Is there a gap in a qubit chain with the moves 0110 ↔ 1100 and 0111 ↔ 1011?

Each site of an infinite chain has the states |0⟩, |1⟩, and H = Σhᵢ, where hᵢ acts on 4 consecutive sites as P₁ + P₂ + P₃, with orthogonal projectors on
P₁: |0110⟩ − 3|1100⟩
P₂: |0111⟩ − 2|1011⟩
P₃: |0001⟩
Bound Δ, the infimum of the positive spectrum over all finite defects and domain walls between zero-energy states.

All bounds are rounded outwards (lower ones down, upper ones up).

The moves conserve the count N(1). Up to period 3, the repeating patterns on which no term acts are 0, 1, 01 and 001.

Upper bounds. H maps a finite defect in such patterns only to other shapes and positions of it, and any positive level among these is at least Δ (z is the Bloch phase per step, tried at ±1). A search of hundreds of defects for low levels gave these examples:
- …000 11 000… only hops, in steps of 1. On it 10H = 20 − 3z − 3z⁻¹. At z = 1 this is 7/5.
- …000 1 000… cannot move. On it H = 1.
- …111 0 111… only hops, in steps of 1. On it 5H = 5 − 2z − 2z⁻¹. At z = 1 this is 1/5.
- …0101 1010… reaches more than 1000 shapes. Keeping 3, 10, 40, 200, 1000 of them, always adding the narrowest neighbour (widths up to 3, 6, 8, 11, 13), and minimizing ⟨H²⟩/⟨H⟩, which ignores zero modes, gives Δ ≤ 0.143, 0.0133, 0.00891, 0.00883, 0.00883.

On 5 sites, h₁+h₂ splits the strings on which it acts into connected classes:
00001 (and 3 more with this spectrum): 1
00110 01100 11000: [[1,−3,0], [−3,10,−3], [0,−3,9]]/10, eigenvalues 0, 7/10, 13/10
00111 01011 (and 1 more with this spectrum): [[1,−2], [−2,4]]/5, eigenvalues 0, 1
01110 10110 11100: [[2,−4,0], [−4,9,−3], [0,−3,9]]/10, characteristic polynomial x(25x² − 50x + 23), eigenvalues 0, (5 − √2)/5, (5 + √2)/5
01111 10111 11011: [[1,−2,0], [−2,5,−2], [0,−2,4]]/5, eigenvalues 0, 3/5, 7/5

On 7 sites, h₁+h₂+h₃+h₄ has these lowest classes:
the 10 strings connected to 0001110: eigenvalues 0.0398, 0.490, 0.621, 0.806, …
0001111 0010111 0011011 0110011 1100011: [[12,−4,0,0,0], [−4,10,−4,0,0], [0,−4,9,−3,0], [0,0,−3,10,−3], [0,0,0,−3,19]]/10, characteristic polynomial (x − 2)(2500x⁴ − 10000x³ + 13925x² − 7850x + 1461), eigenvalues 0.373, 0.809, 1.19, 1.63, …
0011010 0110010 1100010: [[1,−3,0], [−3,10,−3], [0,−3,19]]/10, characteristic polynomial (x − 1)(100x² − 200x + 1), eigenvalues (10 − 3√11)/10, 1, (10 + 3√11)/10
0011101 0101101 0111001 1001101 1011001 1110001: [[2,−4,0,0,0,0], [−4,9,−3,0,0,0], [0,−3,11,0,−4,0], [0,0,0,1,−3,0], [0,0,−4,−3,18,−3], [0,0,0,0,−3,19]]/10, eigenvalues 0.000253, 0.0440, 0.751, 1.25, …
the 10 strings connected to 0011110: eigenvalues 0.0000119, 0.00917, 0.458, 0.780, …
the 10 strings connected to 0011111: eigenvalues 0, 0.0168, 0.381, 0.572, 0.766, …
0111111 1011111 1101111 1110111 1111011: [[1,−2,0,0,0], [−2,5,−2,0,0], [0,−2,5,−2,0], [0,0,−2,5,−2], [0,0,0,−2,4]]/5, characteristic polynomial x(25x² − 40x + 11)(25x² − 60x + 31), eigenvalues 0, (4 − √5)/5, (6 − √5)/5, (4 + √5)/5, (6 + √5)/5

Lower bounds. Let εₘ be the least nonzero level of m consecutive terms with open ends. Terms more than 3 apart commute, so their products are ≥ 0, and ‖h‖ ≤ 1. Squaring the block and adding its translates, as Knabe did, then gives Δ ≥ (mεₘ − 3²)/(m − 3), which no length below makes positive. A semidefinite program also looks for a γ for which H² − γH splits into positive m-term pieces and positive distant products, so Δ ≥ γ.
m | largest matrix | εₘ ≥ | in the class of | unknowns in the program | γ | seconds
4 | 10 | 0.00001 | 0011110 | 66 | fails (≈ −0.94) | 0.08
5 | 20 | 0.000003 | 00111110 | 278 | fails (≈ −0.70) | 0.2
6 | 35 | 0.000004 | 001111101 | 1035 | fails (≈ −0.083) | 0.9
7 | 70 | 0.000004 | 0011111010 | 3723 | fails (≈ −0.0031) | 16
8 | 126 | 0.000004 | 00111110100 | – | not run | 0.2
9 | 252 | 0.000004 | 001111101000 | – | not run | 0.3

So Δ ≤ 0.00883, and none of these lower bounds is positive.